How strongly can an electron–hole liquid bind?

Electrons of charge −1 and mass 1 neutralize holes of charge 1 and principal masses 0.5, 0.5 and 5, in three dimensions, with Coulomb forces, in Hartree units. Both are fermions, whose numbers of flavours (spins and valleys, electrons first) are (2, 1), (6, 1), (6, 8), (8, 2) or (12, 1). We bound e, the least energy per hole over all numbers of particles.

The ratios of lower to upper bounds come from the printed numbers, and are rounded up.

Freeze one species, and let the other, with ν flavours and density ρ, move among them. By the Lieb–Thirring inequality its kinetic energy is at least K∫ρ^(5/3), with K = 0.3(6π²/(1.456ν))^(2/3)/m, where the geometric mean mass m is 1 for electrons and 1.078 for holes. Each step is rounded to the safe side.

Baxter's inequality bounds the whole Coulomb energy by −pΣ1/Dᵢ, Dᵢ being a moving particle's distance to the nearest frozen one, and p = 3. Add and subtract μ for each moving particle. Minimizing over ρ, the well (p/r − μ)₊ around each frozen particle costs at most w/√μ, with w = (π²/2)(0.6/K)^(3/2)p³. So e ≥ −μ − w/√μ.

Flavours | (2, 1) | (6, 1) | (6, 8) | (8, 2) | (12, 1)
electrons move: K | 2.235 | 1.074 | 1.074 | 0.8869 | 0.6769
w | 18.54 | 55.64 | 55.64 | 74.14 | 111.2
best μ | 4.41 | 9.18 | 9.18 | 11.1 | 14.6
e ≥ | −13.3 | −27.6 | −27.6 | −33.4 | −43.8
holes move: K | 3.291 | 3.291 | 0.8228 | 2.073 | 3.291
w | 10.38 | 10.38 | 82.97 | 20.75 | 10.38
best μ | 3.00 | 3.00 | 12.0 | 4.76 | 3.00
e ≥ | −9.00 | −9.00 | −36.0 | −14.3 | −9.00

Thomas–Fermi theory keeps the screening. By Teller's theorem its molecules lie above their separate atoms. For an atom of charge z, any screened potential zχ(br)/r with χ(0) = 1 gives E ≥ −1.6π(0.6/K)^(3/2)z^(5/2)I/√b − z²bJ/2, with I = ∫χ^(5/2)dy/√y and J = ∫χ′²dy. The best b turns that into −cz^(7/3)/K.

χ(y) | I, a Beta function | J | c ≤
(1 − y)⁴, cut at 1 | B(1/2, 11) = 0.5405 | 16/7 | 2.309
(1 − y)⁶, cut at 1 | B(1/2, 16) = 0.4466 | 36/11 | 2.291
(1 + y)^(−3/2) | B(1/2, 13/4) = 1.022 | 9/16 | 2.212
(1 + y)^(−9/2) | B(1/2, 43/4) = 0.5469 | 81/40 | 2.235

By the Lieb–Oxford inequality, exchange and correlation gain at most 1.64∫ρ^(4/3). A share x of the kinetic energy caps that at 1.64²/(4xK) for each moving particle. So e ≥ −a/(1 − x) − s/x, which at best is −(√a + √s)², with the atoms' a = 2.212/K and s = 0.6724/K. Finally, split H = (T₁ + θV) + (T₂ + (1 − θ)V) to use both kinetic energies. Bounds −A and −B go with the coupling's square, so e ≥ −θ²A − (1 − θ)²B, or −AB/(A + B) at best.

Flavours | (2, 1) | (6, 1) | (6, 8) | (8, 2) | (12, 1)
electrons move: a | 0.9898 | 2.060 | 2.060 | 2.495 | 3.268
s | 0.3009 | 0.6261 | 0.6261 | 0.7582 | 0.9934
e ≥ | −2.39 | −4.96 | −4.96 | −6.01 | −7.87
holes move: a | 0.6722 | 0.6722 | 2.689 | 1.068 | 0.6722
s | 0.2044 | 0.2044 | 0.8173 | 0.3244 | 0.2044
e ≥ | −1.62 | −1.62 | −6.48 | −2.57 | −1.62
electrons' θ, by Teller | 0.40 | 0.25 | 0.57 | 0.30 | 0.17
e ≥, both, by Baxter | −5.37 | −6.79 | −15.7 | −10.1 | −7.47
e ≥, both, by Teller | −0.966 | −1.23 | −2.81 | −1.81 | −1.35

From above, distant excitons with a spherical 1s orbital and the direction-averaged reduced mass 5/12 give e ≤ −0.2083. Fermi seas at hole density n give tn^(2/3) − un^(1/3), or −u²/(4t) at best.

Flavours | (2, 1) | (6, 1) | (6, 8) | (8, 2) | (12, 1)
t, kinetic | 7.103 | 5.612 | 2.439 | 3.805 | 5.101
u, exchange | 1.573 | 1.346 | 0.9294 | 1.127 | 1.241
e ≤, seas | −0.0870 | −0.0807 | −0.0885 | −0.0834 | −0.0754
best lower/best upper | 4.64 | 5.91 | 13.5 | 8.69 | 6.49

So the matter is stable, and its binding is known to within a factor that runs from 4.64 to 13.5.